Weighted cluster bounds for the infinite-U Hubbard model on the anisotropic triangular lattice at n = 5/6

Spin-½ electrons move on an infinite two-dimensional lattice, and the operators c are projected so that no site is doubly occupied. The bond vectors, in the lattice basis, are of two types:
  α (sides): (1,0), (0,1), with t = −1
  β (one diagonal): (1,1), with t = −0.3
Each site has six bonds.

  H = −Σ_bonds t T_ij,

with T_ij = Σ_σ (c†_iσ c_jσ + h.c.) and n_i = n_i↑ + n_i↓. There are n = 5/6 electrons per site, and e is the ground-state energy per site. How well do clusters of 2 to 10 sites bound e from below?

Bounds are rounded outwards (lower ones down, upper ones up), and a tiny safety margin can shift even round values. Unless stated otherwise, gaps and percentages come from the printed numbers.

Single bonds. Sharing each site's terms equally among its bonds writes H − μ Σ n_i, with μ = 6, as a sum of two-site operators h.
  α, 2 per cell: h = T_12 − (n_1 + n_2). With N = 0 to 2 electrons the lowest levels are 0, −2 and −2.
  β, 1 per cell: h = 0.3 T_12 − (n_1 + n_2). The levels are 0, −1.3 and −2.
A cell has ⟨Σ n_i⟩ = 5/6, so e ≥ 2 × (−2) − 2 + 6 × 5/6 = −1.0000.

Upper bounds come from trial states. Uncorrelated sites, filled at random, have energy 0. A Fermi sea with one fixed spin direction on each site (a net spin of 0.42 per site) gives e ≤ −0.5666. Separate strips holding 5/6 of the bonds, in matrix-product states of bond dimension 50, give e ≤ −0.5236. A gap is the distance from a lower bound to −0.5666, relative to the energy 0.5666 gained over the uncorrelated sites.

Anderson's clusters. Averaging a ground state over the lattice's symmetries keeps its energy and gives equivalent terms equal means. So if a cluster operator h has the same total coefficient, for each type of term, as one cell of H − μ Σ n_i, then e − (5/6)μ = ⟨h⟩, which is at least the lowest level λ of h over all sectors of particle number and Sᶻ. Each bound has its own best μ, and a cluster's means refer to a mixture of the lowest states of h with the right density. The table gives the lower bound on e when each total is shared equally, and when the shares are optimized. Sites are named by position, so 10 is the site at (1,0).
row | sites | shape | bonds | largest sector | equal weights | optimized | gap | seconds
(a) | 00 01 11 | triangle | 2α 1β | 6 | −0.7861 | −0.7667 | 35% | <0.1
(b) | 00 01 10 11 | two triangles | 4α 1β | 12 | −0.7742 | −0.7667 | 35% | <0.1
(c) | 00 01 02 11 12 | three triangles | 5α 2β | 30 | −0.8069 | −0.7667 | 35% | <0.1
(d) | 00 01 02 10 11 12 | four triangles | 7α 2β | 90 | −0.8011 | −0.7667 | 35% | 0.1
(e) | 00 01 10 11 12 21 | four triangles | 6α 3β | 90 | −0.8539 | −0.7667 | 35% | 0.1
(f) | 00 01 10 11 12 21 22 | six triangles | 8α 4β | 210 | −0.7539 | −0.7188 | 27% | 0.2
(g) | 00 01 02 10 11 12 21 22 | seven triangles | 10α 4β | 560 | −0.7094 | −0.6767 | 19% | 0.7
(h) | 00 01 02 10 11 12 20 21 22 | eight triangles | 12α 4β | 1680 | −0.6922 | −0.6590 | 16% | 0.8
(i) | 00 01 02 10 11 12 21 22 23 | eight triangles | 11α 5β | 1680 | −0.7090 | −0.6658 | 18% | 3
(j) | 00 01 02 10 11 12 13 21 22 23 | ten triangles | 13α 6β | 4200 | −0.6914 | −0.6448 | 14% | 7
With equal weights (c), (d) and (e) each lose to some smaller cluster. Optimized, (g) with 8 sites beats every equal-weight row.

Number the sites as listed, from 1. Row (a) has bonds α 12 23, β 13. Its optimized weights, at μ = 4.6, round to
  h = 2(T_12 + T_23)/2 + 0.3 T_13 − 2.6(n_1 + n_3)/2 − 2 n_2.
With 0, 1, 2, … electrons the lowest levels are about 0.00, −3.00, −4.600, −4.600. The proved minimum gives e ≥ −4.6001 + 4.6 × 5/6 ≥ −0.7668. Keeping more decimals of the minimum gives −0.7667.

Row (h) has bonds α 12 14 23 25 36 45 47 56 58 69 78 89, β 15 26 48 59. In its certificate, at μ = 2.39, h is the sum over rows of the coefficient times the average of the operators.
operators | equal share | mean at equal shares (uncertified) | optimized coefficient, rounded
T_ij on α bonds, total 2:
  T_12, T_14, T_69, T_89 | 1/3 | −0.26 | 0.42
  T_23, T_36, T_47, T_78 | 1/3 | −0.29 | 0.51
  T_25, T_45, T_56, T_58 | 1/3 | −0.35 | 1.07
T_ij on β bonds, total 0.3:
  T_15, T_59 | 1/2 | −0.24 | 0.22
  T_26, T_48 | 1/2 | −0.36 | 0.08
n_i, total −2.39:
  n_1, n_9 | 2/9 | 0.89 | −0.18
  n_2, n_4, n_6, n_8 | 4/9 | 0.80 | −1.09
  n_3, n_7 | 2/9 | 0.88 | −0.27
  n_5 | 1/9 | 0.74 | −0.85
The levels are about 0.00, −1.17, −1.64, −1.97, −2.28, −2.53, −2.637, −2.653, −2.650, −2.39. The proved minimum gives e ≥ −2.6530 + 2.39 × 5/6 ≥ −0.6614. A separate certificate, not shown, has less rounded coefficients, and its own minimum over all particle numbers gives −0.6590. Equal weights let ⟨n_1⟩ exceed ⟨n_5⟩ by 0.15, and the optimum brings both to about 0.83.

Reweighting (h) gains 0.0332, or 26% of its gap at equal weights. By the unrounded bounds of separate runs, reweighting only n_i gives 61% of that gain and only T_ij gives 37%.

The gap 0.0924 of (h) splits among the terms of H by the difference of their uncertified means:
term | coefficient per site | mean in the bound | in the best trial state | part of the gap
T_ij on α bonds | 2 | −0.288 | −0.252 | 0.072
T_ij on β bonds | 0.3 | −0.278 | −0.211 | 0.020

Result: −0.6448 ≤ e ≤ −0.5666, a gap of 14%. The lower bound comes from row (j), by a separate certificate that is not shown.